The vorticity at which a superconducting ring nucleates in a uniform field

The linearized Ginzburg–Landau operator H = (−i∇ − A)² acts on the continuum ring 1/2 < r < 1, with ψ = 0 at r = 1/2 and ∂ψ/∂r = −2ψ at r = 1. The field is B = 14, in the hole too, plus a line of 2/3 flux quanta at the centre, so A_φ = (2/3)/r + 7r. Which angular factor e^(imφ) has the lowest level E, and what is E?

Bounds are rounded outwards (lower ones down, upper ones up). Gaps come from the printed numbers.

The enclosed flux is Φ = 2/3 + 7r² quanta, and sector m has the potential (m − Φ)²/r². Since 29/12 ≤ Φ ≤ 23/3, any m < 2 or m > 8 has a higher potential everywhere than the nearer of those two, and can't be lowest. Put r = 1/2 + ½x and call the radial function f(x). For f > 0 obeying the boundary conditions, a sector's lowest level lies within the range of Hf/f (Barta). When its numerator and denominator are expanded in x^j(1 − x)^(n − j), with n the larger degree, Hf/f is a weighted mean of the ratios of their coefficients. Numerical solutions suggest separating the sectors at 17.3.

m = 5: Hf = [−(144 + 288x + 144x²)f″ − (144 + 144x)f′ + (961 − 2604x + 462x² + 1764x³ + 441x⁴)f]/(36 + 72x + 36x²), with f′(1) = −f(1).
  f = x(20 − 10x + 15x² − 61x³ + 81x⁴ − 62x⁵ + 36x⁶ − 15x⁷ + 3x⁸), f′ = 20 − 20x + 45x² − 244x³ + 405x⁴ − 372x⁵ + 252x⁶ − 120x⁷ + 27x⁸,
  Hf/f = (12020 + 17078x + 42927x² − 183517x³ + 314715x⁴ − 306014x⁵ + 106557x⁶ + 51324x⁷ − 50064x⁸ + 21420x⁹ − 9198x¹⁰ − 1323x¹¹ + 1323x¹²)/(720 + 1080x + 540x² − 1476x³ − 936x⁴ + 1404x⁵ − 252x⁶ − 180x⁷ + 324x⁸ − 324x⁹ + 108x¹⁰).
The ratios are 12020/720 ≈ 16.69, 161318/9720 ≈ 16.60, 1024105/59940 ≈ 17.09, 3829443/221724 ≈ 17.27, 9362547/544680 ≈ 17.19, 15911914/932220 ≈ 17.07, 19372237/1137024 ≈ 17.04, 16992750/994680 ≈ 17.08, 10601639/619488 ≈ 17.11, 4577176/268272 ≈ 17.06, 1309712/76860 ≈ 17.04, 225584/13104 ≈ 17.21, 17248/1008 ≈ 17.11, all below 17.3.

m = 2: Hf = [−(144 + 288x + 144x²)f″ − (144 + 144x)f′ + (25 + 420x + 1974x² + 1764x³ + 441x⁴)f]/(36 + 72x + 36x²).
  f = x(4 − 2x − 3x² + 2x³), f′ = 4 − 4x − 9x² + 8x³,
  Hf/f = (3844 + 5806x + 2805x² − 2710x³ − 6846x⁴ − 2226x⁵ + 2205x⁶ + 882x⁷)/(144 + 216x − 108x² − 216x³ + 36x⁴ + 72x⁵).
The ratios are 3844/144 ≈ 26.69, 32714/1224 ≈ 26.73, 118365/4212 ≈ 28.10, 232945/7524 ≈ 30.96, 261024/7452 ≈ 35.03, 156840/4068 ≈ 38.55, 42144/1152 ≈ 36.58, 3760/144 ≈ 26.11, all above 17.3.

m = 3: Hf = [−(144 + 288x + 144x²)f″ − (144 + 144x)f′ + (49 − 588x + 1470x² + 1764x³ + 441x⁴)f]/(36 + 72x + 36x²).
  f = x(10 − 5x − 5x² + 3x³), f′ = 10 − 10x − 15x² + 12x³,
  Hf/f = (7690 + 2371x + 11779x² + 6465x³ − 13524x⁴ − 6615x⁵ + 3087x⁶ + 1323x⁷)/(360 + 540x − 180x² − 432x³ + 36x⁴ + 108x⁵).
The ratios are 7690/360 ≈ 21.36, 56201/3060 ≈ 18.37, 187495/10620 ≈ 17.65, 370075/19368 ≈ 19.11, 446696/19908 ≈ 22.44, 306448/11484 ≈ 26.68, 102096/3456 ≈ 29.54, 12576/432 ≈ 29.11, all above 17.3.

m = 4: Hf = [−(144 + 288x + 144x²)f″ − (144 + 144x)f′ + (361 − 1596x + 966x² + 1764x³ + 441x⁴)f]/(36 + 72x + 36x²).
  f = x(10 − 5x − 2x² − 6x³ + 9x⁴ − 3x⁵), f′ = 10 − 10x − 6x² − 24x³ + 45x⁴ − 18x⁵,
  Hf/f = (8218 − 197x + 17782x² − 17700x³ + 2595x⁴ − 11424x⁵ + 2016x⁶ + 10332x⁷ − 1323x⁸ − 1323x⁹)/(360 + 540x − 72x² − 540x³ − 180x⁴ + 324x⁵ + 108x⁶ − 108x⁷).
The ratios are 8218/360 ≈ 22.83, 73765/3780 ≈ 19.51, 312054/17208 ≈ 18.13, 791570/44316 ≈ 17.86, 1294253/70668 ≈ 18.31, 1380099/71964 ≈ 19.18, 929920/46764 ≈ 19.89, 372040/18828 ≈ 19.76, 83328/4320 ≈ 19.29, 8976/432 ≈ 20.78, all above 17.3.

m = 6: Hf = [−(144 + 288x + 144x²)f″ − (144 + 144x)f′ + (1849 − 3612x − 42x² + 1764x³ + 441x⁴)f]/(36 + 72x + 36x²).
  f = x(58 − 29x + 101x² − 296x³ + 413x⁴ − 492x⁵ + 514x⁶ − 367x⁷ + 149x⁸ − 26x⁹), f′ = 58 − 58x + 303x² − 1184x³ + 2065x⁴ − 2952x⁵ + 3598x⁶ − 2936x⁷ + 1341x⁸ − 260x⁹,
  Hf/f = (36682 + 46915x + 162197x² − 677402x³ + 1883465x⁴ − 3449097x⁵ + 3402685x⁶ − 1480027x⁷ − 132814x⁸ + 493276x⁹ − 333060x¹⁰ + 102081x¹¹ + 19845x¹² − 11466x¹³)/(2088 + 3132x + 3636x² − 4428x³ − 2808x⁴ + 1368x⁵ − 2052x⁶ + 6084x⁷ − 2556x⁸ − 3420x⁹ + 3492x¹⁰ − 936x¹¹).
The ratios are 36682/2088 ≈ 17.5680, 523781/30276 ≈ 17.3002, 3586373/204084 ≈ 17.5730, 14694207/839448 ≈ 17.5046, 40579210/2334852 ≈ 17.3798, 80214162/4614372 ≈ 17.3835, 115954411/6639876 ≈ 17.4633, 122951478/7021080 ≈ 17.5118, 95206691/5445432 ≈ 17.4838, 53323721/3058452 ≈ 17.4349, 21153584/1209636 ≈ 17.4876, 5615752/319140 ≈ 17.5965, 880896/50400 ≈ 17.4781, 63280/3600 ≈ 17.5778, all above 17.3.

m = 7: Hf = [−(144 + 288x + 144x²)f″ − (144 + 144x)f′ + (3025 − 4620x − 546x² + 1764x³ + 441x⁴)f]/(36 + 72x + 36x²).
  f = x(2 − x + 3x² − 5x³ + 2x⁴), f′ = 2 − 2x + 9x² − 20x³ + 10x⁴,
  Hf/f = (4034 − 9529x + 23115x² − 26351x³ + 19430x⁴ − 1659x⁵ − 8589x⁶ + 1323x⁷ + 882x⁸)/(72 + 108x + 108x² − 180x⁴ − 36x⁵ + 72x⁶).
The ratios are 4034/72 ≈ 56.03, 22743/684 ≈ 33.25, 69364/2880 ≈ 24.08, 138134/6948 ≈ 19.88, 183265/10260 ≈ 17.86, 167240/9216 ≈ 18.15, 99072/4788 ≈ 20.69, 29392/1296 ≈ 22.68, 2656/144 ≈ 18.44, all above 17.3.

m = 8: Hf = [−(144 + 288x + 144x²)f″ − (144 + 144x)f′ + (4489 − 5628x − 1050x² + 1764x³ + 441x⁴)f]/(36 + 72x + 36x²).
  f = x(2 − x + 2x² − 3x³ + x⁴), f′ = 2 − 2x + 6x² − 12x³ + 5x⁴,
  Hf/f = (7826 − 14305x + 19130x² − 19713x³ + 14791x⁴ + 609x⁵ − 5460x⁶ + 441x⁷ + 441x⁸)/(72 + 108x + 72x² − 108x⁴ − 36x⁵ + 36x⁶).
The ratios are 7826/72 ≈ 108.69, 48303/684 ≈ 70.62, 138123/2844 ≈ 48.57, 232918/6732 ≈ 34.60, 250321/9792 ≈ 25.56, 182824/8784 ≈ 20.81, 93656/4644 ≈ 20.17, 29200/1296 ≈ 22.53, 3760/144 ≈ 26.11, all above 17.3.

So the ground state has m = 5. Polynomials fitted to flatten Hf/f about the numerical energies, checked exactly, for it and for m = 6, which lies about 0.397 higher:
degree | E ≥ | E ≤ | m = 6 level ≥ | ≤ | E's gap/splitting | seconds
3 | 12 | 38 | 14 | 63 | 65 | 0.006
4 | 11 | 36 | 7 | 43 | 63 | 0.009
6 | 16.3 | 18.0 | 16.4 | 18.7 | 4.3 | 0.01
8 | 17.02 | 17.18 | 17.34 | 17.66 | 0.40 | 0.02
11 | 17.0975 | 17.1002 | 17.4925 | 17.4985 | 0.0068 | 0.03
15 | 17.0987886 | 17.0987973 | 17.495474 | 17.495499 | 2.2e-5 | 0.05
20 | 17.0987929022 | 17.0987929069 | 17.495486224 | 17.495486240 | 1.2e-8 | 0.09

The candidate sectors' lowest levels are about 32.737 (m = 2), 24.549 (m = 3), 19.389 (m = 4), 17.0988 (m = 5), 17.4955 (m = 6), 20.402 (m = 7) and 25.664 (m = 8).

The lowest sector as B is scaled, with the flux line fixed:
factor | m | lower | upper
0.3 | 2 | 14.8860 | 14.8861
0.55 | 3 | 15.4412 | 15.4413
0.85 | 5 | 16.5022 | 16.5023
1 | 5 | 17.0987 | 17.0988
1.1 | 6 | 17.4466 | 17.4467